Spectral gap of a quantum graph with eight vertices and 15 wires

The wires are AE, AF, BC, CD, CF, DE, EF of length 1; AG, BF, DH, EG of length 2; AB, BE, CE, FG of length 3. The Hamiltonian is −d²/dx², with ψ continuous and outgoing slopes that add up to zero at each vertex, so λ₁ = 0. Bound the gap λ₂. Does an extra wire raise it or lower it?

Bounds are rounded outwards (lower ones down, upper ones up). Percentages and ratios come from the printed bounds.

Cutting DH disconnects the graph, so rearrangement compares it only with an interval of the same length 27 (Nicaise): λ₂ ≥ π²/729 ≥ 0.0135.

From above, take ψ linear on each wire, with A = −2, B = 0, C = 1, D = 4, E = 0, F = −1, G = −4, H = 11.

wire | ℓ | ∫ψ′² | ∫ψ | ∫ψ²
AB | 3 | 4/3 | −3 | 4
AE | 1 | 4 | −1 | 4/3
AF | 1 | 1 | −3/2 | 7/3
AG | 2 | 2 | −6 | 56/3
BC | 1 | 1 | 1/2 | 1/3
BE | 3 | 0 | 0 | 0
BF | 2 | 1/2 | −1 | 2/3
CD | 1 | 9 | 5/2 | 7
CE | 3 | 1/3 | 3/2 | 1
CF | 1 | 4 | 0 | 1/3
DE | 1 | 16 | 2 | 16/3
DH | 2 | 49/2 | 15 | 362/3
EF | 1 | 1 | −1/2 | 1/3
EG | 2 | 8 | −4 | 32/3
FG | 3 | 3 | −15/2 | 21
all | 27 | 227/3 | −3 | 581/3

With its mean removed, λ₂ ≤ (227/3)/(581/3 − (−3)²/27) = 227/580 ≤ 0.3914.

On all such functions, ∫ψ′² − 0.36∫ψ² has the diagonal (1.993, 1.087, 2.613, 2.02, 2.847, 2.873, 0.4933, 0.26) and the off-diagonals −1.06 for ℓ = 1, −0.62 for ℓ = 2 and −0.5133 for ℓ = 3. Of its pivots 1.99, 0.954, 1.44, 1.24, −3.21, 11.5, 0.645, 0.043, one is negative, so these functions' gap exceeds 0.36. The rest of a general ψ vanishes at the vertices, adds its energy without a cross term, and costs at least π²/9. By Cauchy–Schwarz, 1/λ₂ ≤ 1/0.36 + 9/π², so λ₂ ≥ 0.2710. Dividing the wires into equal elements, the same two arguments give:

length | nodes | lower | upper | width/upper | time
1 | 20 | 0.339 | 0.352 | 3.7% | 2 ms
1/2 | 47 | 0.3409 | 0.3440 | 0.90% | 3 ms
1/4 | 101 | 0.34139 | 0.34214 | 0.22% | 7 ms
1/8 | 209 | 0.34149 | 0.34169 | 0.059% | 40 ms

On a wire of length ℓ, a solution of energy k² is fixed by its end values, which allows an exact count. The number of levels below k² is Σ⌊kℓ/π⌋ plus the number of negative Gaussian pivots of the vertex matrix with diagonal Σ cot kℓ and off-diagonals −1/sin kℓ.

Here every kℓ is below π, so only the pivots count.

k | pivots, A to H | count
0.5844 | 3.26, 1.25, 1.73, 1.54, −22.9, 13.2, 0.811, 2.8×10⁻⁵ | 1
0.58441 | 3.26, 1.25, 1.72, 1.54, −22.9, 13.2, 0.811, −1.5×10⁻⁵ | 2

The count alone gives 0.341523 ≤ λ₂ ≤ 0.341536, and its lower bound is 25 times the first one.

An extra wire adds both a connection and some length. The same count is repeated for four of the 28 pairs of vertices, starting where the trial ψ differs most.

added | ℓ | trial ψ at its vertices | new λ₂ ≥ | new λ₂ ≤ | change of midpoint
GH | 1 | −4, 11 | 0.39912 | 0.39913 | +17%
GH | 3 | −4, 11 | 0.28143 | 0.28144 | −18%
GH | 8 | −4, 11 | 0.10722 | 0.10723 | −69%
AD | 1 | −2, 4 | 0.41152 | 0.41153 | +20%
AD | 3 | −2, 4 | 0.35852 | 0.35853 | +5.0%
AD | 8 | −2, 4 | 0.16087 | 0.16088 | −53%
CD | 1 | 1, 4 | 0.34537 | 0.34538 | +1.1%
CD | 3 | 1, 4 | 0.30544 | 0.30545 | −11%
CD | 8 | 1, 4 | 0.14440 | 0.14441 | −58%
BF | 1 | 0, −1 | 0.34264 | 0.34265 | +0.33%
BF | 3 | 0, −1 | 0.34069 | 0.34070 | −0.24%
BF | 8 | 0, −1 | 0.16204 | 0.16205 | −53%

Among these, the largest rise is 20%, for AD of length 1, and the largest fall is 69%, for GH of length 8.